H in a slab of width 5 and in a magnetic field of 1.5: a two-sided bound from Temple's inequality, and the terms that raise the lower bound

An electron moves at distance r from a nucleus of charge 1 fixed at the origin. A magnetic field of strength 1.5 is parallel to z. In the symmetric gauge, and with spin left out, it adds 1.5²/8 times the squared distance from the axis. A hard wall confines it to −2.5 ≤ z ≤ 2.5. E is the lowest level with angular momentum 0 about the z axis. In atomic units
  H = −∇²/2 + V, with V = 9(r² − z²)/32 − 1/r.
The task is to bound E from both sides, without a basis set. Proved bounds are rounded outwards at each step, starting from unrounded values. The window and the final percentages come from the printed energies, and a number after “at most” is rounded up.

The configurations are |z| ≤ r with −2.5 ≤ z ≤ 2.5. The lowest state is unique and has no nodes, so it is a function of r and z that is even in z. With Δ = ∇²,
  |∇r|² = 1, |∇z|² = 1, ∇r·∇z = z/r, Δr = 2/r, Δz = 0.

Let E₁ be the next level among states of this form, or the start of their continuum if there is none. On these states (H − E)(H − E₁) ≥ 0, as no level lies between. For a trial state with mean ⟨H⟩ < E₁ and variance σ² = ⟨H²⟩ − ⟨H⟩², that gives
  ⟨H⟩ − σ²/(E₁ − ⟨H⟩) ≤ E ≤ ⟨H⟩ (Temple's inequality).
E₁ may be replaced by a proved lower bound that is still above ⟨H⟩, but not by a variational estimate, which is too high. So first bound E₁ from below.

Leaving out the wall can only lower each level. Share the kinetic energy between K = −κ∇²/2 − 1/r and L = −η²∇²/2 + 9(r² − z²)/32, with κ + η² = 1.
Take K first. This is hydrogen-like, with levels −1/(2κn²), and among all states with this angular momentum about the axis there is one with n = 1 below those with n = 2. So its two lowest levels are at least K₀ = −1/(2κ) and K₁ = −1/(8κ).
Now take L. This is an oscillator with frequencies 0.75η across the axis and 0 along it. Motion along the axis is free, so the spectrum is continuous from its lowest point. So its two lowest levels are at least L₀ = 0.75η and L₁ = 0.75η.
By Weyl's inequality, E₁ is at least K₁ + L₀ and at least K₀ + L₁. Scan η from 0 to 0.95 in steps of 0.05. Some of the results, including the best, are:
  η | K₁ + L₀ | K₀ + L₁
  0 | −0.13 | −0.50
  0.3 | 0.08 | −0.33
  0.6 | 0.25 | −0.34
  0.9 | 0.01 | −1.96
  0.7 | 0.27 | −0.46
The best is η = 0.7, which proves E₁ ≥ 0.27.

So use E₁ ≥ 0.27. Now take ψ = wP exp(−S), where w = 6.25 − z² vanishes on the wall. For any function g,
  H(g exp(−S)) = (Wg + ∇S·∇g − Δg/2) exp(−S), with W = V + ΔS/2 − |∇S|²/2.
The variance is the mean square of Hψ/ψ − ⟨H⟩, the deviation of the local energy. Each round shows how much of it lies in a few regions, but chooses its term by scanning a fixed list of 10 terms for P and 2 for S. A constant in a denominator is tried at two values, and the better is used. Terms are ranked by the lower bound that they give. The best term, one of the next four, the one with the lowest ⟨H⟩ and a few drawn at random are shortlisted and optimized more thoroughly, and the best of them is kept. A large variational calculation, which is no part of the proof, is done first to set the regions and the constants, to measure gains and to judge when to stop.
The tables below are only computed. Those of the shortlists use unrounded values, and leave out near-ties with the best. For each state that is kept, P is optimized again after S is rounded, and ⟨H⟩ and σ² are enclosed by quadrature with rigorous error bounds.

Start with S = 1.25r and P = 1.
Then ⟨H⟩ ≈ −0.0731 and σ² ≤ 0.290. Temple's correction is at most 0.290/0.343 ≤ 0.846, which proves −0.920 ≤ E ≤ −0.073.

Round 1. Of four regions, which may overlap, those with the most variance are:
  region | probability | share of σ² | mean deviation there
  r < 0.39 | 9% | 23% | 0.49
  r > 1.8 | 12% | 53% | 0.6
  |z| < 0.061 | 9% | 20% | 0.30
With all the parameters optimized again for each shortlisted term:
  term | its coefficient | ⟨H⟩ | σ² | lower bound
  1/(2 + r) in P | −1.2 | −0.1052 | 0.145 | −0.492
  r² − z² in S | 0.24 | −0.1596 | 0.0154 | −0.195
  r³ in P | −0.010 | −0.0944 | 0.207 | −0.662
  r² in P | −0.052 | −0.1034 | 0.168 | −0.554
  z²/r in P | 0.16 | −0.0982 | 0.244 | −0.760
Keep r² − z² in S. Rounded, S = 0.94r + 0.25(r² − z²) and P = 1.
Then ⟨H⟩ ≈ −0.15979 and σ² ≤ 0.0154. Temple's correction is at most 0.0154/0.429 ≤ 0.0359, which proves −0.1957 ≤ E ≤ −0.1597.

Round 2. Of four regions, which may overlap, those with the most variance are:
  region | probability | share of σ² | mean deviation there
  r < 0.39 | 9% | 12% | 0.02
  r > 1.8 | 6% | 63% | −0.16
  |z| > 1.2 | 7% | 74% | −0.27
With all the parameters optimized again for each shortlisted term:
  term | its coefficient | ⟨H⟩ | σ² | lower bound
  rz² in P | 0.048 | −0.16436 | 0.00398 | −0.1735
  z⁴ in P | 0.020 | −0.16373 | 0.00495 | −0.1752
  z² in S | −0.099 | −0.16423 | 0.00440 | −0.1744
  z²/r in P | no gain (meaning under about 1% of what is left to gain)
  1/(2 + r) in P | −20000 | −0.16411 | 0.00539 | −0.1765
  r² in P | 0.12 | −0.16451 | 0.00453 | −0.1749
Keep rz² in P, although r² in P gives a lower ⟨H⟩. Rounded, S = 0.96r + 0.24(r² − z²) and P = 1 + 0.05rz².
Then ⟨H⟩ ≈ −0.164292 and σ² ≤ 0.00404. Temple's correction is at most 0.00404/0.434 ≤ 0.00931, which proves −0.17361 ≤ E ≤ −0.16429.

Round 3. Of four regions, which may overlap, those with the most variance are:
  region | probability | share of σ² | mean deviation there
  r < 0.39 | 8% | 21% | 0.050
  r > 1.8 | 8% | 49% | 0.06
  |z| > 1.2 | 9% | 42% | 0.01
With all the parameters optimized again for each shortlisted term:
  term | its coefficient | ⟨H⟩ | σ² | lower bound
  1/(3 + r²) in P | −0.59 | −0.16481 | 0.00178 | −0.1689
  r in P | no gain
  z² in S | −0.049 | −0.16441 | 0.00337 | −0.1722
Keep 1/(3 + r²) in P. Rounded, S = 0.99r + 0.255(r² − z²) and P = 1 + 0.04rz² − 0.6/(3 + r²).
Then ⟨H⟩ ≈ −0.164802 and σ² ≤ 0.00182. Temple's correction is at most 0.00182/0.434 ≤ 0.00420, which proves −0.16901 ≤ E ≤ −0.16480.

Round 4. Of four regions, which may overlap, those with the most variance are:
  region | probability | share of σ² | mean deviation there
  r > 1.8 | 8% | 80% | 0.02
  |z| < 0.061 | 8% | 4% | −0.022
  |z| > 1.2 | 9% | 75% | 0.02
With all the parameters optimized again for each shortlisted term:
  term | its coefficient | ⟨H⟩ | σ² | lower bound
  z²/r in P | −0.0068 | −0.164858 | 0.00165 | −0.16865
  z² in S | −0.012 | −0.164780 | 0.00176 | −0.16882
  1/(0.5 + r²) in P | no gain
  r²z² in P | 0.010 | −0.164872 | 0.00129 | −0.16783
  z⁴ in P | 0.013 | −0.165088 | 3.74×10⁻⁴ | −0.16595
Keep z⁴ in P. Rounded, S = r + 0.256(r² − z²) and P = 1 + 0.016rz² − 0.7/(3 + r²) + 0.013z⁴.
Then ⟨H⟩ ≈ −0.1650854 and σ² ≤ 3.80×10⁻⁴. Temple's correction is at most 3.80×10⁻⁴/0.435 ≤ 8.74×10⁻⁴, which proves −0.165960 ≤ E ≤ −0.165085.
In one more round, the best term closes less than a fifth of the gap from the last table's best bound to the large calculation's E, so stop here.

The window is 8.8×10⁻⁴ wide. The large variational calculation gives E ≈ −0.165149 and E₁ ≤ 1.57 (computed). So 93% of the window lies below E, and a better bound on E₁ could cut Temple's correction by at most 75%.